Spin conditions in density-matrix bounds: CP, (7e, 7o)

The bond length is set to 1.56 Å. H is the Coulomb Hamiltonian of 7 electrons in the 7 natural orbitals of a ²A₁ CASSCF/cc-pVTZ solution, with 7 inner orbitals (5 a₁, 1 b₁, 1 b₂) kept full. This finite model is defined by its integrals in double precision, and its lower bounds say nothing about the continuum.

Orbitals (C2v labels; main atomic weights):
1 (a₁): σ; C 2s 47%, P 3p 46%
2 (b₁), 3 (b₂): π; P 3p 51%, C 2p 48%
4 (a₁): σ on C; C 2p 66%, C 2s 26%
5 (b₁), 6 (b₂): π*; C 2p 51%, P 3p 48%
7 (a₁): σ*; P 3p 44%, C 2p 20%, C 2s 19%

The determinant Φ with occupations |2221000⟩ and unpaired spins up lies at −378.4722 hartree. E is H's lowest doublet eigenvalue, in millihartree (mEh) from there, and −E will be called the correlation energy. How much does each way of imposing the spin tighten the lower bound, and can the bounds order the doublet and the quartet of this H?

Energy bounds are rounded outwards (lower ones down, upper ones up). The gaps and percentages that follow come from the printed numbers.

⟨H⟩ is linear in the one- and two-electron density matrices (the moments), so its minimum under conditions that every state obeys is a lower bound, here certified in interval arithmetic. The minimizing moments are called the optimum. With annihilators a, occupations n = a†a and their total N, ⟨B†B⟩ ≥ 0 for any linear combination B of monomials aa (D), a†a† (Q) or a†a (G). For aaa (T1) or a†aa (T2), the three-electron terms cancel in ⟨B†B + BB†⟩ ≥ 0. T2′ is ⟨B†B + CC†⟩ ≥ 0, where C is of type a†aa and B adds single annihilators to it.

Full CI (208 ²A₁ functions) gives a state Ψ with the leading weights |2221000⟩ 0.869, |2111110⟩ 0.022, |2021200⟩ 0.022, |2201020⟩ 0.022, |2121100⟩ 0.015, |2211010⟩ 0.015 and occupations 1.968, 1.897, 1.897, 1.005, 0.106, 0.106, 0.021. Ψ proves E ≤ −118.331 and is numerically exact, so a lower bound's gap to that is its own slack. The lowest quartet (⁴A₁, led by |2121100⟩ 0.457, |2211010⟩ 0.457) is at most 24.989 and the lowest sextet (⁶A₁, led by |2111110⟩ 0.970, |1112110⟩ 0.016) is at most 179.0.

With only ⟨X(N − 7)⟩ = 0, for X = 1 or a†a, every spin is admitted. ⟨X(S_z − 1/2)⟩ = 0 admits every S ≥ 1/2. ⟨S²⟩ = 3/4 can also be put on spin-averaged moments. One can also fix ⟨S²⟩ together with any S_z of the doublet. In the top component, S_z = 1/2, which is Ψ's and has 4 ↑ and 3 ↓ electrons, ⟨S₋S₊⟩ = 3/4 − 1/2×3/2 = 0, so ⟨XS₊⟩ = 0 as well.

Lower bounds on E, with gaps over the correlation energy:
imposed | moments | DQG | DQG+T1 | DQG+T1+T2′ | seconds | ⟨S²⟩ at DQG
no spin | 209 | −143.3 (21%) | −130.54 (10%) | −120.50 (1.8%) | 0.2/0.4/1.3 | 0.66
S², averaged | 209 | −143.1 (21%) | −129.55 (9.5%) | −120.40 (1.7%) | 0.2/0.3/1.2 | 0.75
S_z = 1/2 alone | 503 | −133.63 (13%) | −125.14 (5.8%) | −119.555 (1.0%) | 0.4/0.9/5.7 | 0.76
S², S_z = 1/2, S₊ | 503 | −133.27 (13%) | −124.83 (5.5%) | −119.409 (0.91%) | 0.5/0.9/5.8 | 0.75

The top component closes 40% of the averaged DQG gap.

With S_z = 1/2 alone, the DQG optimum breaks ⟨XS₊⟩ = 0 for X = a†₄↓a₄↑.
term of XS₊ | Ψ | that optimum
a†₁↑a†₄↓a₄↑a₁↓ | 0.000 | 0.000
a†₂↑a†₄↓a₄↑a₂↓ | −0.006 | −0.004
a†₃↑a†₄↓a₄↑a₃↓ | −0.006 | −0.004
n₄↓ − n₄↑n₄↓ | 0.022 | 0.036
a†₄↓a†₅↑a₅↓a₄↑ | −0.005 | −0.006
a†₄↓a†₆↑a₆↓a₄↑ | −0.005 | −0.006
a†₄↓a†₇↑a₇↓a₄↑ | 0.000 | 0.000
sum | 0.000 | 0.016

Even in the top component, the DQG optimum violates T1, for example on orbitals 4 [σ on C] and 5 [π*]. For B = a₅↓a₄↓a₄↑ (braces are anticommutators), {B†, B} = n₄↑n₄↓n₅↓ + (1−n₄↑)(1−n₄↓)(1−n₅↓) = 1 − n₄↑ − n₄↓ − n₅↓ + n₄↑n₄↓ + n₄↑n₅↓ + n₄↓n₅↓ has the mean 0.004 in Ψ, but −0.006 in that optimum. Alone, this inequality gives E ≥ −133.23, closing 0.3% of the gap.

There too, the DQG optimum violates T2, for example on orbitals 2, 3 [π] and 4 [σ on C]. For B = a†₄↑a₃↓a₂↓, {B†, B} = n₂↓n₃↓(1−n₄↑) + (1−n₂↓)(1−n₃↓)n₄↑ = n₄↑ + n₂↓n₃↓ − n₂↓n₄↑ − n₃↓n₄↑ has the mean 0.008 in Ψ, but −0.008 in that optimum. Alone, this inequality gives E ≥ −133.20, closing 0.5% of the gap.

With averaged moments, the DQG optimum violates T1, for example on orbitals 4 [σ on C] and 5 [π*]. For B = a₅↑a₄↓a₄↑, {B†, B} = n₄↑n₄↓n₅↑ + (1−n₄↑)(1−n₄↓)(1−n₅↑) = 1 − n₄↑ − n₄↓ − n₅↑ + n₄↑n₄↓ + n₄↑n₅↑ + n₄↓n₅↑ has the mean 0.006 in the averaged Ψ, but −0.011 in that optimum.

The quartet is bounded with averaged moments and ⟨S²⟩ = 15/4. With the top component's bounds and the two trial energies, that encloses its height above the doublet.
conditions | quartet ≥ | at least | at most
DQG | −39.0 | −39.0 − (−118.331) = 79.331 | 24.989 − (−133.27) = 158.259
DQG+T1 | −21.2 | −21.2 − (−118.331) = 97.131 | 24.989 − (−124.83) = 149.819
DQG+T1+T2′ | −14.2 | −14.2 − (−118.331) = 104.131 | 24.989 − (−119.409) = 144.398
DQG proves that the doublet is the lower of the two in these orbitals, and the last rung pins the splitting to a width of 40.267, or 28% of the trial energies' difference.